Error bounds on the kinetic energy of BSe

BSe has a bond of 1.75 Å, with z pointing from B to Se. Ĥ is the Coulomb Hamiltonian of 9 electrons (30 more are frozen) in 8 orbitals: 8σ² 9σ² 4π⁴ 10σ¹ of Hartree–Fock (ROHF) in cc-pVTZ, and the 3 virtual combinations closest to the STO-3G space. Its rounded integrals define a finite-basis problem, not the continuum one. Energies are in mEh, with totals counted from E(ROHF) = −2424.517 Eh. The spin-averaged Fock levels are 8σ −923 (74% on Se), 9σ −534 (72% on Se), 4π −379 (78% on Se), 10σ −216 (94% on B), 5π 169 (78% on B) and 11σ 533 (52% on B). Percentages are uncertified weights of orbitals on atoms and, below, of vectors in excitations i → a of the ROHF determinant (only the largest are listed).

ψ is the lowest of 616 ²A₁ states (in C₂v), and A is the kinetic energy, ½Σp² over the 9 active electrons (in Eh). Operators are projected on these states. Atomic orbitals are the valence STO-3G functions, projected on the active orbitals and Löwdin-orthogonalized. Enclose ⟨A⟩ in ψ from the means E, a and standard deviations σ, Δ of Ĥ, A in trial states φ: configuration interaction truncated by excitation rank. A sharp floor under the second level may be used. Bounds are rounded outwards. Widths are taken from the printed bounds; other table entries, intermediate steps and diagnostics use unrounded values.

As an exception, ratios quoted in the text come from the printed numbers. Bounds on sin θ and the margin after ± are rounded up, and the worst-case cos θ down.

The one-electron matrix of A has the rounded eigenvalues 0.94, 1.05 (×2), 1.75, 2.25 (×2), 2.91, 3.46. Filling the unrounded ones from either end with 5 up spins and 4 down spins gives A₋ = 11.8 ≤ A ≤ A₊ = 23.5. Shell by shell, ROHF gives 2×2.625 (8σ) + 2×2.205 (9σ) + 4×1.647 (4π) + 1.126 (10σ) ≈ 17.37. The determinant's Δ² = 4×0.601² (4π → 5π) + 2×0.396² (8σ → 11σ) + 2×0.329² (9σ → 11σ) + 0.440² (10σ → 11σ) + 0.276² (8σ → 10σ) + 0.266² (9σ → 10σ) ≈ 1.52², and its σ² = 276² is 30% 4π² → 5π², 25% 9σ 4π → 5π 11σ and 9.7% 8σ 4π → 5π 11σ. The second ²A₁ level (47% 9σ → 10σ), rounded down, is β = 143. A verified Cholesky factorization of Ĥ − β plus a rank-one term proves that only ψ lies below it (this step needs the whole matrix, and is not timed below).

Write ψ = φ cos θ + χ sin θ, with χ ⊥ φ. Any admixture of levels above β adds to the spread of φ's energy, so (Temple, Eckart) tan θ ≤ σ/(β − E), which for CISD is 108.4/(143 + 63.9): at worst, sin θ = 0.464 and cos θ = 0.8858. If B ⪰ 0 has mean b in φ, Cauchy–Schwarz gives ⟨B⟩ ≥ ⟨ψ|B|φ⟩²/b ≥ (b cos θ − Δ sin θ)²/b for a positive bracket (Weinhold). Here a = 17.26 and Δ = 1.253. For B = A − 11.8 the bracket is 5.46×0.8858 − 1.253×0.464 = 4.26, so ⟨A⟩ ≥ 11.8 + 4.26²/5.46 ≈ 15.1. For B = 23.5 − A the bracket is 6.24×0.8858 − 1.253×0.464 = 4.95, so ⟨A⟩ ≤ 23.5 − 4.95²/6.24 ≈ 19.6. Without Δ, the bound a ± (A₊ − A₋) sin θ = 17.26 ± 5.43 is 2.4 times as wide.

The same steps for each trial state, with the milliseconds taken to find it, give:
φ | dimension | ms | E | σ | a | Δ | sin θ ≤ | lower | upper
ROHF | 1 | <0.1 | 0.0 | 276 | 17.37 | 1.52 | 0.889 | 12.0 | 23.2
CIS | 12 | 0.2 | −3.6 | 276 | 17.36 | 1.52 | 0.883 | 12.0 | 23.2
CISD | 79 | 0.4 | −63.9 | 108 | 17.26 | 1.25 | 0.464 | 15.1 | 19.6
CISDT | 258 | 3 | −67.4 | 62.6 | 17.33 | 1.26 | 0.286 | 16.2 | 18.6
CISDTQ | 478 | 9 | −69.0 | 30.1 | 17.31 | 1.24 | 0.141 | 16.86 | 17.78
CISDTQ5 | 588 | 18 | −69.3 | 3.00 | 17.316 | 1.24 | 0.0142 | 17.280 | 17.353
CISDTQ56 | 614 | 19 | −69.3 | 0.455 | 17.316 | 1.24 | 0.00215 | 17.310 | 17.322

The ROHF value, 17.3737, is first excluded by CISDTQ5, and CISDTQ56 proves that correlation in this space lowers ⟨A⟩ by 0.051 to 0.064 Eh. The width at CISDTQ56 is 21% of 0.0576, the distance from ROHF's 17.3737 to the uncertified true 17.3161.

Diagonalization (uncertified) gives E₀ = −69.30 and ⟨A⟩ = 17.3161, and locates the slack. For some of the trial states, the table compares the bound on sin θ that an exact E₀ would allow with the true value, and then shows what the error χ is made of and how much it changes ⟨A⟩:
φ | E − E₀ | Eckart's √((E − E₀)/(β − E₀)) | true sin θ | χ | unsigned cosine of χ and (A − a)φ | linear term, sin 2θ ⟨χ, Aφ⟩ | ⟨A⟩ − a
CISD | 5.4 | 0.16 | 0.060 | 52% triples | 0.35 | 0.053 | 0.056
CISDT | 1.9 | 0.096 | 0.035 | 76% quadruples | 0.18 | −0.015 | −0.012
CISDTQ | 0.31 | 0.039 | 0.012 | 88% 5-fold excitations | 0.092 | 0.0026 | 0.0029
CISDTQ5 | 0.0023 | 0.0033 | 0.00080 | 92% 6-fold excitations | 0.030 | 6.0×10⁻⁵ | 6.1×10⁻⁵
CISDTQ56 | 4.0×10⁻⁵ | 0.00044 | 9.0×10⁻⁵ | 95% 7-fold excitations | 0.0030 | −6.8×10⁻⁷ | −6.7×10⁻⁷

At CISDT, the bound on sin θ is 8.2 times the truth: it allows for an error only 212 above E₀, while the root-mean-square excitation is 1810. For CISDT, (A − a)φ is 76% singles and χ mainly quadruples, and taking the two as parallel overstates the linear term 5.6-fold.

With CISDTQ56's sin θ ≤ 0.00215, other observables are bounded too:
observable | range | ROHF | a | Δ | lower | upper
valence population of B, the number of electrons in its atomic orbitals | [1, 8] | 2.8849 | 3.0151 | 0.862 | 3.0113 | 3.0189
number of promoted electrons, the total occupation of the orbitals that ROHF leaves empty | [0, 6] | 0 | 0.1453 | 0.501 | 0.1431 | 0.1475

Varying B–Se, with new orbitals, CISDTQ56 gives:
B–Se | β − E | σ | sin θ ≤ | range | a | Δ | lower | upper
1.50 Å | 262 | 0.449 | 0.00172 | [13.5, 25.3] | 18.6988 | 1.22 | 18.6946 | 18.7031
1.75 Å | 212 | 0.455 | 0.00215 | [11.8, 23.5] | 17.316 | 1.24 | 17.310 | 17.322
2.00 Å | 161 | 0.326 | 0.00203 | [10.9, 22] | 16.6794 | 1.15 | 16.6746 | 16.6841
2.40 Å | 105 | 0.207 | 0.00197 | [10.4, 20.34] | 16.5243 | 0.960 | 16.5204 | 16.5281
2.80 Å | 73 | 0.0717 | 0.000977 | [10.27, 19.65] | 16.6309 | 0.790 | 16.6293 | 16.6325

So ⟨A⟩ is lower at 2.40 Å than at any other value shown.